Consistent marginals for the spin-(3/2, 1) XXZ sawtooth chain with a field along z

Each cell n ∈ ℤ has spins aₙ and bₙ of lengths 3/2 and 1 (ħ = 1), and

H = Σₙ [aˣₙbˣₙ + aʸₙbʸₙ + bˣₙaˣₙ₊₁ + bʸₙaʸₙ₊₁ + 0.5 (aᶻₙbᶻₙ + bᶻₙaᶻₙ₊₁) + 2 (aˣₙaˣₙ₊₁ + aʸₙaʸₙ₊₁) + aᶻₙaᶻₙ₊₁ − 2 (aᶻₙ + bᶻₙ)].

Bound the ground-state energy per cell, e, by requiring a cluster's density matrix to look translation invariant.

Gaps and percentages come from the printed, rounded numbers, unless stated otherwise.

On the consecutive sites a₁, b₁, a₂, b₂, a₃ (written a₁…a₃), sharing each term equally among its copies gives

K = (1/2) (aˣ₁bˣ₁ + aʸ₁bʸ₁ + aˣ₂bˣ₂ + aʸ₂bʸ₂ + bˣ₁aˣ₂ + bʸ₁aʸ₂ + bˣ₂aˣ₃ + bʸ₂aʸ₃ + aᶻ₁aᶻ₂ + aᶻ₂aᶻ₃) + (1/4) (aᶻ₁bᶻ₁ + aᶻ₂bᶻ₂ + bᶻ₁aᶻ₂ + bᶻ₂aᶻ₃) + aˣ₁aˣ₂ + aʸ₁aʸ₂ + aˣ₂aˣ₃ + aʸ₂aʸ₃ − (2/3) (aᶻ₁ + aᶻ₂ + aᶻ₃) − bᶻ₁ − bᶻ₂,

whose translates add up to H. The lowest sectors of K begin at −7.422 for total Sᶻ = 3/2 (81 states), −7.7923 for 5/2 (57) and −7.754 for 7/2 (33). So e ≥ −7.793 (bounds are verified and rounded outwards). Averaged over translations, the true state has the same reduced density matrix (marginal) on a₁b₁a₂ and a₂b₂a₃, and minimizing ⟨K⟩ under that condition raises the bound to −7.576. To see what matters, each row below requires one more operator to have the same mean on all its copies in the cluster. Each was picked for its gain and simplicity, from up to 13 tried at that step.

operator | copies' means in the previous optimal density matrix | e ≥ | part of the full gain so far | lost if only this row is dropped (from unrounded values)
aᶻₙ | 0.38, −0.24, 0.38 | −7.657 | 63% | 93%
(aᶻₙ)² | 0.64, 0.86, 0.64 | −7.587 | 95% | 33%
aˣₙbˣₙ + aʸₙbʸₙ | −0.20, 0.08 | −7.580 | 98% | 3%

The multipliers of these conditions add terms that cancel between translates. Rounded, they give the certificate

K′ = 0.4 (aˣ₁bˣ₁ + aʸ₁bʸ₁) + 0.6 (aˣ₂bˣ₂ + aʸ₂bʸ₂) + 0.5 (bˣ₁aˣ₂ + bʸ₁aʸ₂) + 0.5 (bˣ₂aˣ₃ + bʸ₂aʸ₃) + 0.25 aᶻ₁bᶻ₁ + 0.25 aᶻ₂bᶻ₂ + 0.25 bᶻ₁aᶻ₂ + 0.25 bᶻ₂aᶻ₃ + aˣ₁aˣ₂ + aʸ₁aʸ₂ + aˣ₂aˣ₃ + aʸ₂aʸ₃ + 0.5 aᶻ₁aᶻ₂ + 0.5 aᶻ₂aᶻ₃ − 0.4 aᶻ₁ − 1.2 aᶻ₂ − 0.4 aᶻ₃ − bᶻ₁ − bᶻ₂ − 0.3 (aᶻ₁)² + 0.6 (aᶻ₂)² − 0.3 (aᶻ₃)².

The lowest sectors of K′ begin at −7.563 for total Sᶻ = 3/2, −7.5874 for 5/2 and −7.461 for 7/2. So e ≥ −7.588. The last row's −7.580 uses the multipliers before rounding, and the full −7.576 uses all the conditions, in separate certificates.

Matrix-product states of bond dimension χ give e ≤ −7.164 (χ = 2), −7.243 (χ = 4), −7.264 (χ = 8) and −7.267 (χ = 16 to 32). The best product state found has −6.583, so the correlation energy is about 0.684. The table's three lower bounds impose no condition, equal means for the terms of H, and equal marginals. The gap from the third to −7.267 is given relative to the correlation energy.

best cluster tried of each length | states | no condition | terms of H | marginals | gap | time
a₁b₁a₂ | 48 | −8.426 | −8.426 | −8.426 | 169% | 0.4 s
a₁…b₂ | 144 | −9.000 | −8.426 | −8.420 | 169% | 0.1 s
a₁…a₃ | 576 | −7.793 | −7.651 | −7.576 | 45% | 1 s
a₁…b₃ | 1728 | −8.053 | −7.650 | −7.567 | 44% | 6 s

Hence −7.567 ≤ e ≤ −7.267. The lower bound comes from the marginals on a₁…b₃, by a separate certificate that is not printed. On a₁…b₃, operators outside H close 22% of the gap left at −7.650.

uncertified mean (a selection) | optimum on 5 spins | on 6 | trial state
aˣₙbˣₙ + aʸₙbʸₙ | −0.048 | −0.035 | −0.070
bˣₙaˣₙ₊₁ + bʸₙaʸₙ₊₁ | −0.048 | −0.035 | −0.070
aᶻₙbᶻₙ | 0.155 | 0.169 | 0.122
bᶻₙaᶻₙ₊₁ | 0.155 | 0.169 | 0.122
aˣₙaˣₙ₊₁ + aʸₙaʸₙ₊₁ | −2.498 | −2.503 | −2.341
aᶻₙaᶻₙ₊₁ | −0.339 | −0.327 | −0.339
aᶻₙ | 0.158 | 0.171 | 0.126
bᶻₙ | 0.993 | 0.996 | 0.989

The optimum has entropy 0.25 bits on a₁…a₃ but 1.84 on a₁b₁a₂, a drop that no translation-invariant state can have. On a₁…b₃ the drop is 1.8 bits.

With coefficient g on O = aᶻₙ + bᶻₙ, equal marginals within a₁…a₃ and freshly optimized trial states with χ ≤ 16 give:

g | e ≥ | e ≤ | product state | gap | ⟨O⟩ at the optimum | in the trial state
−0.5 | −6.064 | −5.768 | −5.021 | 40% | 0.862 | 0.875
−1 | −6.519 | −6.228 | −5.500 | 40% | 0.960 | 0.961
−2 | −7.576 | −7.267 | −6.583 | 45% | 1.150 | 1.115
−3 | −8.751 | −8.457 | −7.833 | 47% | 1.236 | 1.265
−4 | −10.102 | −9.798 | −9.250 | 55% | 1.478 | 1.418